Which solvable potential comes closest to a hybrid string potential for bottom–charm mesons?

In the continuum in three dimensions, H = −0.4∇² + V(r), in GeV and GeV⁻¹, for a reduced mass of 1.25, with V(r) = √(1.25 + 0.04r²) + 0.05/r. With n radial nodes, bound the levels (n = 0, ℓ = 0), (n = 0, ℓ = 1), (n = 1, ℓ = 0) and (n = 2, ℓ = 0) by pointwise comparison with solvable potentials. Errors, in brackets, are relative to the kinetic energy.

Bounds are rounded outwards (lower ones down, upper ones up). Errors and the gap come from the printed numbers.

Let U be V plus the centrifugal term. If U − W ≥ c everywhere, min–max puts each level above c plus W's level, and U − W ≤ c puts it below. Each c is proved in interval arithmetic, for rounded parameters. Only some of the forms tried are listed. On each side the last is the best, leaving aside any that barely improves on a simpler one. Errors are measured from the middle of the node count's interval.

For n = 0, ℓ = 0, U = √(1.25 + 0.04r²) + 0.05/r, and a validated node count gives 1.38589 < E < 1.38590, with a kinetic energy near 0.111.
- The Pöschl–Teller form, W = 0.4[α²s(s − 1)/sinh²(αr) − α²b(b + 1) sech²(αr)], has the level 0.4[−α²(b − s − 2n)²] if b > s + 2n. With α = 0.073, s = 1 and b = 36.5: W = −2.9176275 sech²(0.073r) and U − W ≥ 4.06727, tightest at r ≈ 2.6. Adding 0.4[−(0.073·35.5)²] ≈ −2.68635 gives E ≥ 1.3809 (4.5%).
- The pseudoharmonic form, W = 0.4[s(s − 1)/r² + b²r²], has the level 0.4[b(4n + 2s + 1)]. With s = 1.05 and b = 0.192: W = 0.021/r² + 0.0147456r² and U − W ≤ 1.15104, tightest at r ≈ 3.5. Adding 0.4[0.192·3.1] ≈ 0.23808 gives E ≤ 1.3892 (3.0%).
The gap is 7.5%. This is how far the two best curves lie from U:
r | 0.72 | 1.5 | 2.5 | 3.8 | 5.2
probability inside r | 2% | 15% | 49% | 85% | 98%
Pöschl–Teller, below | 0.03903 | 0.00657 | 0.00004 | 0.00192 | 0.00383
pseudoharmonic, above | 0.00248 | 0.00263 | 0.00182 | 0.00038 | 0.01396

For n = 0, ℓ = 1, U = √(1.25 + 0.04r²) + 0.05/r + 0.8/r², and a validated node count gives 1.53360 < E < 1.53361, with a kinetic energy near 0.185.
- The Coulomb form, W = 0.4[s(s − 1)/r² − b/r], has the level 0.4[−b²/(2n + 2s)²]. With s = 2 and b = 2.46: W = 0.8/r² − 0.984/r and U − W ≥ 1.6113, tightest at r ≈ 3.2. Adding 0.4[−(2.46/4)²] ≈ −0.1513 gives E ≥ 1.460 (40%).
- Pöschl–Teller, with α = 0.078, s = 2 and b = 32.4: W = 0.0048672/sinh²(0.078r) − 2.633544576 sech²(0.078r) and U − W ≥ 3.78153, tightest at r ≈ 3.2 and 6.3. Adding 0.4[−(0.078·30.4)²] ≈ −2.24904 gives E ≥ 1.5324 (0.65%).
- Pseudoharmonic, with s = 2.02 and b = 0.191: W = 0.82416/r² + 0.0145924r² and U − W ≤ 1.15274, tightest at r ≈ 3.7. Adding 0.4[0.191·5.04] ≈ 0.38506 gives E ≤ 1.5378 (2.3%).

For n = 1, ℓ = 0, U = √(1.25 + 0.04r²) + 0.05/r, and a validated node count gives 1.68199 < E < 1.68200, with a kinetic energy near 0.247.
- Pöschl–Teller, with α = 0.078, s = 1 and b = 32.4: W = −2.633544576 sech²(0.078r) and U − W ≥ 3.77993, tightest at r ≈ 3.2. Adding 0.4[−(0.078·29.4)²] ≈ −2.10351 gives E ≥ 1.6764 (2.3%).
- Pseudoharmonic, with s = 1.03 and b = 0.184: W = 0.01236/r² + 0.0135424r² and U − W ≤ 1.17164, tightest at r ≈ 4.6. Adding 0.4[0.184·7.06] ≈ 0.51962 gives E ≤ 1.6913 (3.8%).

For n = 2, ℓ = 0, U = √(1.25 + 0.04r²) + 0.05/r, and a validated node count gives 1.95883 < E < 1.95884, with a kinetic energy near 0.367.
- Pöschl–Teller, with α = 0.075, s = 1 and b = 34.8: W = −2.80314 sech²(0.075r) and U − W ≥ 3.95136, tightest at r ≈ 2.8 and 7.1. Adding 0.4[−(0.075·29.8)²] ≈ −1.99809 gives E ≥ 1.9532 (1.5%).
- Pseudoharmonic, with s = 1.02 and b = 0.177: W = 0.00816/r² + 0.0125316r² and U − W ≤ 1.1983, tightest at r ≈ 5.6. Adding 0.4[0.177·11.04] ≈ 0.7816 gives E ≤ 1.980 (5.8%).

By these comparisons, the step from (n = 0, ℓ = 1) up to (n = 1, ℓ = 0) is between 0.138 and 0.159, which proves their order.